Bounds from closed walks for the Hubbard model on a chain with four-rings and four sites per cell at n = 1

Spin-½ electrons move on an infinite one-dimensional lattice with sites A, B, C and D in each cell. Each cell's bonds, with the far end's cell offset in brackets, are of four types:
  α: A–B, A–D, with t = 1
  β: B–C, C–D, with t = 1
  γ: C–C(1), with t = 1
  δ: B–B(1), D–D(1), with t = 2
Coordination numbers are 2 for A, and 4 for B, C and D.

  H = −Σ_bonds t T_ij + Σ_sites U d_i,

with T_ij = Σ_σ (c†_iσ c_jσ + h.c.), n_i = n_i↑ + n_i↓ and d_i = n_i↑ n_i↓. Here U = 4. There is n = 1 electron per site, and e is the ground-state energy per site. What do closed walks prove about e and ⟨d⟩?

Bounds are rounded outwards (lower ones down, upper ones up). Gaps come from the printed bounds, as does the percentage after “at least”, which is rounded down.

The Langer–Mattis bound. The lattice is bipartite, so averaging over particle–hole conjugation makes every ⟨n_iσ⟩ = ½. Then b_iσ = (2n_i,−σ − 1)c_iσ has {b, b†} = 1 and ⟨{c, b†}⟩ = 0, so c and b obey Pauli's principle as two orbitals would. Since d = (c†b + b†c)/4 + n_σ/2, H is quadratic in them apart from U/4 per site, and a level ε of the hopping matrix gives the block [[ε, 0.5], [0.5, 0]] for each spin. Filling the negative levels gives
  e ≥ 1 − avg √(ε² + 1),
where avg is the mean over that matrix's spectrum. The Fermi sea in a staggered magnetic field ±Δ has ⟨d_i⟩ = ¼ − m_i², m_i being its staggered shift of ⟨n_i↑⟩. With |U|m² ≥ 2Δm − Δ²/|U|,
  e ≤ 1 + Δ²/4 − avg √(ε² + Δ²).

At wave number k the levels solve ε⁴ + (10 cos k)ε³ + (12 + 16 cos 2k)ε² + (4 cos k + 8 cos 3k)ε − 8 − 8 cos 2k = 0. Let w count the walks of j steps to each site, weighted by the product of their t. Then Σw², averaged over the start, is M_2j = avg ε^2j.
  From A, by j:
    1: 1 on B, D. Σw² = 2.
    2: 2 on B(−1), D(−1), A, C, B(1), D(1). Σw² = 24.
    3: 12 on B, D; 6 on C(−1), C(1); 4 on B(−2), D(−2), A(−1), A(1), B(2), D(2). Σw² = 456.
    4: 42 on B(−1), D(−1), B(1), D(1); 36 on C; 24 on A; 14 on C(−2), C(2); 8 on B(−3), D(−3), A(−2), A(2), B(3), D(3). Σw² = 9704.
    5: 228 on B, D; 134 on C(−1), C(1); 122 on B(−2), D(−2), B(2), D(2); 84 on A(−1), A(1); 30 on C(−3), C(3); 16 on B(−4), D(−4), A(−3), A(3), B(4), D(4). Σw² = 216864.
  From B (and likewise D), by j:
    1: 2 on B(−1), B(1); 1 on A, C. Σw² = 10.
    2: 10 on B; 4 on B(−2), B(2); 3 on C(−1), C(1); 2 on A(−1), D, A(1). Σw² = 162.
    3: 33 on B(−1), B(1); 18 on C; 12 on A; 9 on D(−1), D(1); 8 on B(−3), B(3); 7 on C(−2), C(2); 4 on A(−2), A(2). Σw² = 3066.
    4: 162 on B; 93 on B(−2), B(2); 67 on C(−1), C(1); 66 on D; 42 on A(−1), A(1); 29 on D(−2), D(2); 16 on B(−4), B(4); 15 on C(−3), C(3); 8 on A(−3), A(3). Σw² = 63176.
    5: 619 on B(−1), B(1); 362 on C; 299 on D(−1), D(1); 241 on B(−3), B(3); 228 on A; 204 on C(−2), C(2); 122 on A(−2), A(2); 81 on D(−3), D(3); 32 on B(−5), B(5); 31 on C(−4), C(4); 16 on A(−4), A(4). Σw² = 1374918.
  From C, by j:
    1: 1 on C(−1), B, D, C(1). Σw² = 4.
    2: 4 on C; 3 on B(−1), D(−1), B(1), D(1); 2 on A; 1 on C(−2), C(2). Σw² = 58.
    3: 18 on B, D; 11 on C(−1), C(1); 7 on B(−2), D(−2), B(2), D(2); 6 on A(−1), A(1); 1 on C(−3), C(3). Σw² = 1160.
    4: 67 on B(−1), D(−1), B(1), D(1); 58 on C; 36 on A; 26 on C(−2), C(2); 15 on B(−3), D(−3), B(3), D(3); 14 on A(−2), A(2); 1 on C(−4), C(4). Σw² = 25262.
    5: 362 on B, D; 218 on C(−1), C(1); 204 on B(−2), D(−2), B(2), D(2); 134 on A(−1), A(1); 57 on C(−3), C(3); 31 on B(−4), D(−4), B(4), D(4); 30 on A(−3), A(3); 1 on C(−5), C(5). Σw² = 571656.
Carried on to j = 6, this gives M_2 = (2 + 2 × 10 + 4)/4 = 6.5, M_4 = (24 + 2 × 162 + 58)/4 = 101.5, M_6 = (456 + 2 × 3066 + 1160)/4 = 1937, M_8 = (9704 + 2 × 63176 + 25262)/4 = 40329.5, M_10 = 884589 and M_12 = 20079331.

In x = ε², the square root has negative even derivatives and positive odd ones. So Gauss's quadrature overestimates its mean, and Radau's, with an extra node at x = 0, underestimates it.
  One Gauss node, at M_2: e ≥ 1 − √(6.5 + 1) ≥ −1.7387.
  One Radau node, at M_4/M_2 = 203/13 with weight M_2²/M_4 = 169/406, and Δ = 1.5: 1 + 0.5625 − (237/406) × 1.5 − (169/406)√(203/13 + 2.25) gives e ≤ −1.0725.
More nodes are zeros of the orthogonal polynomials P_(j+1) = εP_j − a_j P_(j−1), with a_j = 6.5, 237/26, 6102/1027, ≈7.0834, ≈7.4578, ≈4.9181. Numbers marked ≈ are rounded from exact fractions, which the later steps use. An equation with ≈ has rounded coefficients, and the nodes solve the exact one. Each sum is of weight × square root, and its bound is certified from unrounded values.
  Gauss, to M_6: 79x² − 1703x + 3051 = 0 at 1.97193 and 19.58504; 0.74291 × 1.72393 + 0.25709 × 4.53707 ≈ 2.44716, so e ≥ −1.4472.
  Radau, to M_8, Δ = 1.31: x² − 28.64x + 149.23 ≈ 0 at 6.84773 and 21.79261; 0.43267 × 1.31000 + 0.39235 × 2.92640 + 0.17498 × 4.84858 ≈ 2.56338, so e ≤ −1.1343.
  Gauss, to M_10: x³ − 36.098x² + 310x − 288.02 ≈ 0 at 1.05491, 11.69260 and 23.35058; 0.61874 × 1.43350 + 0.26209 × 3.56267 + 0.11917 × 4.93463 ≈ 2.40876, so e ≥ −1.4088.
  Radau, to M_12, Δ = 1.24: x³ − 41.016x² + 450.85x − 1021.9 ≈ 0 at 3.05013, 13.95270 and 24.01338; 0.31073 × 1.24000 + 0.37480 × 2.14190 + 0.21815 × 3.93577 + 0.09632 × 5.05480 ≈ 2.53356, so e ≤ −1.1491.
Walks of 16 steps give −1.4013 ≤ e ≤ −1.1522, and of 24 steps give −1.3984 ≤ e ≤ −1.1533, and of 32 steps give −1.3981 ≤ e ≤ −1.1534, in <0.1 s. By Radau's rule the lower formula is at most −1.3979.

Anderson's bound instead spreads one cell of H − μN over equivalent terms of an operator h on the sites B0 C0 A1 B1 C1 B2, numbered from 1, and takes its lowest level over all particle numbers. Sites are named by position, so B1 is site B of cell 1. The best weights, at μ = 2, round to
  h = −2 T_34 − 0.61 T_12 − 1.39 T_45 − T_25 − 2.18 T_14 − 1.82 T_46 + 4 d_3 − 0.16 d_1 + 8.17 d_4 − 0.01 d_6 + 2.33 d_2 + 1.67 d_5 − 2 n_3 + 0.08 n_1 − 4.09 n_4 + 0.01 n_6 − 1.17 n_2 − 0.83 n_5.
With 0, 1, 2, … electrons the lowest levels are about 0.00, −6.56, −10.77, −12.67, −13.98, −14.459, −14.458, −14.455, −13.98, −12.66, −10.76, −6.56, 0.00. The proved minimum gives e ≥ [−14.4593 + 2 × 4]/4 ≥ −1.6149. A separate certificate, not shown, has less rounded coefficients, and its own minimum over all particle numbers gives −1.6144.
Below, U varies, and the best bounds' gap is relative to |upper bound|.
U | Langer–Mattis | cluster | upper bound | gap
1 | −1.8396 | −2.1386 | −1.7909 | 2.7%
2 | −1.6634 | −1.9431 | −1.5507 | 7.3%
4 | −1.3981 | −1.6144 | −1.1534 | 21%
8 | −1.0514 | −1.1528 | −0.7204 | 46%
16 | −0.6820 | −0.6677 | −0.3926 | 70%
The cluster is better at U = 16. At large U the two formulas tend to −13/|U| and −6.5/|U|.

At U = 4, a matrix-product state of bond dimension 100 improves the upper bound to −1.2294, so at least 31% of the gap between the two 32-step bounds lies on the upper side. Thus −1.3981 ≤ e ≤ −1.2294. The lower bound comes from walks of 32 steps, by a separate certificate that is not shown. Since e is concave in U with slope ⟨d⟩, the chord to U = 16 gives ⟨d⟩ ≥ (−0.6677 + 1.2294)/12 ≥ 0.046, and that to U = 1 gives ⟨d⟩ ≤ (−1.2294 + 1.8396)/3 ≤ 0.204. Uncertified, the lower formula's slope is 0.112, and the best trial state has 0.135.